Replacing the long-range repulsion in a C₉H₉ radical with one square by a short-range lower bound

The molecule is C₉H₉, with the SMILES [CH2]C=C1C=C(C=C)C1=C. Its nine carbons, numbered in that order, have one π orbital each, and the nine bonds are 1–2–…–7, 8–9, 3–8 and 5–8. The Hamiltonian is H = −t Σ hᵢⱼ + U Σ nᵢ↑nᵢ↓ + Σ Vᵢⱼ(nᵢ − 1)(nⱼ − 1), where hᵢⱼ = Σσ (c†ᵢσ cⱼσ + h.c.) hops along a bond. Here t = 2.4 eV and U = 11.26 eV. The geometry is idealized as flat, with bonds of 1.4 Å, regular rings, radial bonds from the rings and 120° angles in the chains; 1–2–3–8 and 8–5–6–7 are trans. The last sum has each pair of atoms once. At r Å apart, Vᵢⱼ is Ohno's form U/√(1 + (Ur/14.4)²) rounded to 0.01 eV, which at the shortest distances gives 7.59 eV at 1.40 Å, 6.11 eV at 1.98 Å and 5.25 eV at 2.425 Å.

E₀ is the lowest energy of this finite Pariser–Parr–Pople model with nine π electrons. How much of the repulsion can a short-range model keep, while staying below it as an operator?

Bounds are rounded outwards (lower ones down, upper ones up), and the uniform repulsion W is rounded down. Errors come from the printed numbers.

Up to one-body terms the repulsion is ½Σᵢⱼ Vᵢⱼnᵢnⱼ, with Vᵢᵢ = U. Its rows for inequivalent atoms are:
atom 1: 11.26, 7.59, 5.25, 4.30, 3.24, 2.50, 2.28, 3.60, 2.93
atom 2: 7.59, 11.26, 7.59, 4.99, 3.98, 2.91, 2.50, 4.99, 3.98
atom 3: 5.25, 7.59, 11.26, 7.59, 6.11, 3.98, 3.24, 7.59, 4.99
atom 4: 4.30, 4.99, 7.59, 11.26, 7.59, 4.99, 4.30, 6.11, 3.98
atom 8: 3.60, 4.99, 7.59, 6.11, 7.59, 4.99, 3.60, 11.26, 7.59
atom 9: 2.93, 3.98, 4.99, 3.98, 4.99, 3.98, 2.93, 7.59, 11.26

Put xᵢ = nᵢ − 1, so that Σxᵢ = 0; all eigenvalues below are on such neutral vectors. If V − W is positive semidefinite on them, dropping ½x·(V − W)x can only lower the energy. This is Onsager's argument, and it leaves the repulsion W and a one-body potential. The simpler model's ground state, tried in the full H, also gives an upper bound. A uniform on-site W can be as large as V's least eigenvalue, 1.675 eV, whose charge pattern is (0.09, −0.23, 0.48, −0.35, 0.48, −0.23, 0.09, −0.51, 0.19). With W = 1.67 eV, the dropped term's mean in H's numerical ground state is spread over V's eigenvectors as follows.

eigenvalue v | ⟨x²⟩ along it | ½(v − 1.67)⟨x²⟩
1.675 | 0.6284 | 0.002
2.416 | 0.5749 | 0.214
3.105 | 0.5841 | 0.419
4.105 | 0.4639 | 0.565
4.753 | 0.3916 | 0.604
8.103 | 0.2237 | 0.720
10.790 | 0.0983 | 0.448
15.311 | 0.0683 | 0.466

A small semidefinite program then chooses, for each of three ranges, a W that is positive semidefinite on neutral vectors and makes that mean nearly least, and V − W ⪰ 0 is checked exactly after rounding. The table has one entry of each symmetry class where some W isn't 0.

atom or pair | V | W on-site | W up to one bond | W up to two bonds
1 | 11.26 | 5.32 | 6.58 | 6.54
2 | 11.26 | 0.94 | 5.11 | 4.52
3 | 11.26 | 1.92 | 3.45 | 7.05
4 | 11.26 | 1.70 | 4.29 | 6.09
8 | 11.26 | −0.04 | 2.72 | 6.75
9 | 11.26 | 6.07 | 6.36 | 7.86
1–2 | 7.59 | 0 | 2.31 | 2.04
2–3 | 7.59 | 0 | 1.27 | 2.67
3–4 | 7.59 | 0 | 0.89 | 3.03
3–8 | 7.59 | 0 | 0.50 | 3.34
8–9 | 7.59 | 0 | 1.51 | 3.66
1–3 | 5.25 | 0 | 0 | 1.26
2–4 | 4.99 | 0 | 0 | 0.04
2–8 | 4.99 | 0 | 0 | 0.40
3–5 | 6.11 | 0 | 0 | 2.14
3–9 | 4.99 | 0 | 0 | 1.34
4–8 | 6.11 | 0 | 0 | 1.49

Each interacting model's energy is certified by Barta's inequality in Lieb's cone of spin-reflection-positive states, in about 0.1 s. The best determinant found gives −17.059 eV, which is 1.216 eV above the last row's upper bound. Errors are measured from that bound, as shares of this correlation energy.

W | largest eigenvalue of V − W | dropped term's mean in H's state | Σ⟨nᵢ↑nᵢ↓⟩ in the simpler model | E₀ ≥ | E₀ ≤ | lower bound's error
none (Hartree) | 15.31 | 5.970 | 2.19 | −25.851 | −16.375 | 623%
uniform on-site | 13.64 | 3.438 | 1.92 | −22.420 | −17.344 | 341%
on-site | 12.74 | 2.217 | 1.72 | −20.947 | −17.674 | 220%
up to one bond | 7.32 | 0.937 | 1.61 | −19.304 | −18.169 | 85%
up to two bonds | 6.49 | 0.368 | 1.56 | −18.674 | −18.239 | 33%
all of V | 0.00 | 0.000 | 1.52 | −18.276 | −18.275 | –

Cutting V off in the fluctuations x, while keeping the one-body potential, isn't safe. Taking U alone or U and the bonds' Vᵢⱼ as W leaves least eigenvalues of −9.59 and −9.90 eV in V − W, and gives energies of about −10.626 and −24.043 eV, the first of which is above E₀.